Is there a complete gap above band 1 of an oblique lattice with plane group p1?

An atom in the infinite continuum has H = −∇² + V with

V = 2 sin x + cos y − 0.8 cos(x − y).

The coordinates are the phases bᵢ·r of the cell's reciprocal basis, so ∇² = ∂x² + 0.5∂x∂y + 1.5∂y², with energies in units of ħ²b₁²/2m. Reciprocal vectors G = (h, j) have integer entries, and |G|² = h² + 0.5hj + 1.5j². Bound Δ = min E₂(k) − max E₁(k), over the whole Brillouin zone of the primitive cell. Γ is the point k = 0.

Bounds are rounded outwards (lower ones down, upper ones up), and squared distances are rounded up. Percentages and bounds on Δ come from the printed numbers, unless marked “before rounding” or “by slope”.

Term by term V ≥ −(2×1 + 1×1 + 0.8×1) = −3.8, and subdividing the cell proves V ≥ v = −3.37. Treated as separate oscillators (uncertified), the wells give Δ ≈ 1.9.

well at (in units of π) | per primitive cell | V | curvatures κ | quanta √(2κ) | lowest level
(1.41, 1.18) | 1 | −3.37 | 1.88, 2.50 | 1.94, 2.24 | −1.28

Symmetry and time reversal leave 1/2 of the zone, a polygon with corners (3/23, −12/23), (−3/23, 12/23), (14/23, −10/23), (9/23, 10/23) and (9/23, −13/23), where |k|² ≤ 12/23. Plane waves up to a cutoff give upper bounds. On the rest H(k) ≥ d(G) = (|G| − |k|max)² − 3.37. If every d exceeds 0.3, subtracting Σ V|G⟩⟨G|V/(d − 0.3) over them (Schur) gives a lower matrix, whose levels below 0.3 are lower bounds at every k. Where a coarse search puts the edges, the two matrices give:

G² up to | waves | least d | E₁ at (1/2, −1/2) | E₂ at (0, 1/2)
4.5 | 13 | (√6 − 0.722)² − 3.37 ≈ −0.4 | ≤ −1.38, no lower bound | ≤ −0.20, no lower bound
9 | 27 | (√12 − 0.722)² − 3.37 ≈ 4.1 | [−1.4570, −1.4500] | [−0.2966, −0.2907]
18 | 51 | (√19.5 − 0.722)² − 3.37 ≈ 10.3 | [−1.45305, −1.45303] | [−0.29348, −0.29346]

With 51 waves, the symmetry points and corners show that Δ ≤ −0.29 + 1.46 = 1.17:

k | levels for V = 0 | E₁ | E₂
Γ | 0, 1 (×2) | [−1.52, −1.51] | [0.18, 0.19]
(1/2, 0) | 1/4 (×2) | [−1.52, −1.51] | [0.12, 0.13]
(0, 1/2) | 3/8 (×2) | [−1.46, −1.45] | [−0.30, −0.29]
(1/2, −1/2) | 1/2 (×2) | [−1.46, −1.45] | [−0.29, −0.28]
(3/23, −12/23) | 9/23 (×2) | [−1.46, −1.45] | [−0.30, −0.29]
(14/23, −10/23) | 12/23 (×3) | [−1.46, −1.45] | [−0.28, −0.27]

In between, use that H(k) − |k|² is affine in k. Cut the domain into six cells and freeze the lowest state of each centre. Its energy is at least E₁ and convex in k, so the corners prove E₁ ≤ −1.21:

corners | top Ritz value there
(0, 0), (−3/23, 12/23), (9/23, 10/23) | −1.35, −1.35, −1.32
(3/23, −12/23), (0, 0), (6/23, −1/23) | −1.27, −1.47, −1.46
(3/23, −12/23), (14/23, −10/23), (6/23, −1/23) | −1.32, −1.37, −1.39
(3/23, −12/23), (14/23, −10/23), (9/23, −13/23) | −1.39, −1.38, −1.44
(6/23, −1/23), (0, 0), (9/23, 10/23) | −1.48, −1.43, −1.26
(6/23, −1/23), (14/23, −10/23), (9/23, 10/23) | −1.48, −1.24, −1.21

For E₂, cut the domain afresh, and in each cell add to the lower matrix a large multiple of the projector on the centre's lowest state. That has rank one, so the least eigenvalue μ is still at most E₂. For any point c, μ − |k − c|² is concave in k, so its least value at the corners bounds the whole cell. With rounded entries this gives E₂ ≥ −0.73:

corners | μ there | c | squared distance to c | least difference
(0, 0), (−3/23, 12/23), (9/23, 10/23) | 0.07, −0.36, −0.31 | (0.08, 0.49) | 0.39, 0.05, 0.10 | −0.41
(3/23, −12/23), (0, 0), (6/23, −1/23) | −0.46, 0.18, 0.11 | (3/23, −12/23) | 0, 0.40, 0.40 | −0.46
(3/23, −12/23), (14/23, −10/23), (6/23, −1/23) | −0.37, −0.30, 0.09 | (0.31, −0.49) | 0.04, 0.11, 0.30 | −0.41
(3/23, −12/23), (14/23, −10/23), (9/23, −13/23) | −0.30, −0.29, −0.29 | (0.36, −0.48) | 0.07, 0.08, 0.02 | −0.37
(6/23, −1/23), (0, 0), (9/23, 10/23) | 0.14, 0.12, −0.40 | (0.39, 0.43) | 0.39, 0.52, 0.01 | −0.41
(6/23, −1/23), (14/23, −10/23), (9/23, 10/23) | 0.13, −0.44, −0.46 | (0.5, 0.01) | 0.07, 0.29, 0.26 | −0.73

Conversely, E₁ ≥ −1.453045 at (1/2, −1/2) and E₂ ≤ −0.293460 at (0, 1/2), so Δ ≤ 1.159585. The slack is the distance to that, as a share of its size. Now bisect the worst cell repeatedly, each half keeping its parent's bound if that is better. Here the corner values and distances aren't rounded. For comparison, the last column uses only that √(E + 3.37) has slope at most 1 in k, with at least as many cells.

cells | max E₁ ≤ | min E₂ ≥ | Δ ≥ | slack | time | Δ ≥, by slope
3 + 3 | −0.92 | −0.96 | −0.04 | 103% | 14 ms | −3.71
6 + 6 | −1.21 | −0.72 | 0.49 | 58% | 38 ms | −1.89
24 + 24 | −1.400 | −0.325 | 1.075 | 7.3% | 0.2 s | −0.17
100 + 100 | −1.4495 | −0.2938 | 1.1557 | 0.34% | 0.99 s | 0.62
400 + 400 | −1.453029 | −0.293476 | 1.159553 | 0.0028% | 4.1 s | 0.93

So 1.159553 ≤ Δ ≤ 1.159585, and the gap is complete. Before rounding, the cutoff's uncertainty in the two levels behind the upper bound makes up 88% of this interval. Discarding the cells whose bounds rule them out puts the minimum within 0.043 of (0, 1/2), up to symmetry. The oscillator estimate is about 1.6 times the gap.

The same proof at other depths gives:

V scaled by | max E₁ | min E₂ | Δ
0.25 | [0.15, 0.17] | [0.37, 0.38] | [0.20, 0.23]
0.5 | [−0.34, −0.32] | [0.21, 0.22] | [0.53, 0.56]
0.75 | [−0.88, −0.87] | [−0.02, −0.01] | [0.85, 0.87]
1 | [−1.453045, −1.453029] | [−0.293476, −0.293460] | [1.159553, 1.159585]